Six particles with an exponential well in one dimension: the lowest level of each permutation symmetry

Six particles of equal mass move in the one-dimensional continuum at zero total momentum, with H = Σpᵢ²/2m + Σv(rᵢⱼ) over 15 pairs and v(r) = −12 exp(−r). Units are ħ = m = 1. Functions of their positions are sorted by Young diagrams, from the symmetric [6] to the antisymmetric [1,1,1,1,1,1]. Bound the bottom E of the spectrum for each diagram. Which orderings follow?

Bounds and ranges are rounded outwards (lower ends down, upper ends up). Gaps come from the printed numbers.

Pairs. At zero total momentum H is the sum over pairs of ap² + v with a = 2/6 (Hall–Post), so an even pair is above that operator's lowest even level, and an odd pair above its lowest odd one (0 if there is none). These are at least −8.699 and −5.073. On average, even pairs outnumber odd ones by the diagram's content, Σ(column − row).
Stars. H is also half the sum, over each choice of a central particle, of the others moving independently around it in ap² + v with a = 1/5 (Lévy-Leblond). They must fill its levels as if each column of the diagram were one kind of fermion. Let Fₙ be the sum of the lowest n, and F′ₙ the same for particles that must vanish at the centre, which see each odd level twice. A column of length n then contributes [(6 − n)Fₙ + nF′ₙ₋₁]/2. The lowest states are at or above −9.164, −5.954, −4.211, −2.851, −1.908 and −1.173.
diagram | content | even, odd pairs | pairs: E ≥ | star sum | stars: E ≥
[6] | 15 | 15, 0 | −130.5 | 15 F₁ | −137.5
[5,1] | 9 | 12, 3 | −119.7 | 2 F₂ + F′₁ + 10 F₁ | −127.9
[4,2] | 5 | 10, 5 | −112.4 | 4 F₂ + 2 F′₁ + 5 F₁ | −118.2
[4,1,1] | 3 | 9, 6 | −108.8 | 1.5 F₃ + 1.5 F′₂ + 7.5 F₁ | −115.6
[3,3] | 3 | 9, 6 | −108.8 | 6 F₂ + 3 F′₁ | −108.6
[3,2,1] | 0 | 7.5, 7.5 | −103.3 | 1.5 F₃ + 1.5 F′₂ + 2 F₂ + F′₁ + 2.5 F₁ | −106.0
[3,1,1,1] | −3 | 6, 9 | −97.9 | F₄ + 2 F′₃ + 5 F₁ | −97.6
[2,2,2] | −3 | 6, 9 | −97.9 | 3 F₃ + 3 F′₂ | −93.8
[2,2,1,1] | −5 | 5, 10 | −94.3 | F₄ + 2 F′₃ + 2 F₂ + F′₁ | −87.9
[2,1,1,1,1] | −9 | 3, 12 | −87.0 | 0.5 F₅ + 2.5 F′₄ + 2.5 F₁ | −79.0
[1,1,1,1,1,1] | −15 | 0, 15 | −76.1 | 3 F′₅ | −56.4
Stars beat pairs for 6 of these 11 diagrams.

Upper bounds come from one determinant for each column, a product that has exactly that symmetry because the columns fill nested sets of oscillator orbitals, the lowest being exp(−r²/2s). With Q quanta, their internal kinetic energy is (Q + 2.5)/2s, and their potential energy is a sum of Talmi integrals Iₖ, the means of v in the densities r²ᵏ exp(−r²/2s). As v is concave in r², any tangent α + λr² lies above it, and that solvable problem bounds E from the same side (envelope theory). The gap to the best lower bound is relative to the size of the lower bound.
diagram | Q | ⟨V⟩ | s | E ≤ | envelope: E ≤ | gap
[6] | 0 | 15I₀ | 0.0847 | −130.0 | −120.3 | 0.38%
[5,1] | 1 | 12I₀ + 3I₁ | 0.0995 | −118.5 | −106.9 | 1.0%
[4,2] | 2 | (39/4)I₀ + (9/2)I₁ + (3/4)I₂ | 0.113 | −108.1 | −95.3 | 3.8%
[4,1,1] | 3 | (69/8)I₀ + (45/8)I₁ − (9/8)I₂ + (15/8)I₃ | 0.128 | −100.0 | −85.1 | 8.1%
[3,3] | 3 | (33/4)I₀ + (9/2)I₁ + (9/4)I₂ | 0.126 | −98.9 | −85.1 | 8.9%
[3,2,1] | 4 | (111/16)I₀ + (111/16)I₁ − (27/16)I₂ + (45/16)I₃ | 0.14 | −91.2 | −75.9 | 12%
[3,1,1,1] | 6 | (43/8)I₀ + (595/64)I₁ − (141/16)I₂ + (485/32)I₃ − (175/16)I₄ + (315/64)I₅ | 0.17 | −78.1 | −59.9 | 20%
[2,2,2] | 6 | (321/64)I₀ + (129/16)I₁ − (81/32)I₂ + (45/16)I₃ + (105/64)I₄ | 0.167 | −76.8 | −59.9 | 18%
[2,2,1,1] | 7 | (135/32)I₀ + (651/64)I₁ − 9I₂ + (465/32)I₃ − (315/32)I₄ + (315/64)I₅ | 0.182 | −71.0 | −52.9 | 19%
[2,1,1,1,1] | 10 | a sum up to I₇ | 0.23 | −55.7 | −35.0 | 29%
[1,1,1,1,1,1] | 15 | a sum up to I₉ | 0.324 | −35.1 | −13.1 | 38%

What follows. The bounds order 41 of the 55 pairs of diagrams, through chains of these steps: [6] is below [5,1]; [5,1] is below [4,2], [4,1,1] and [3,3]; [4,2] is below [3,2,1], [3,1,1,1] and [2,2,2]; [4,1,1] and [3,3] are below [3,1,1,1], [2,2,2], [2,2,1,1] and [2,1,1,1,1]; [3,2,1] is below [2,2,1,1] and [2,1,1,1,1]; [3,1,1,1], [2,2,2] and [2,2,1,1] are below [1,1,1,1,1,1]. The step from [6] to [5,1] costs between 10.3 and 12.0.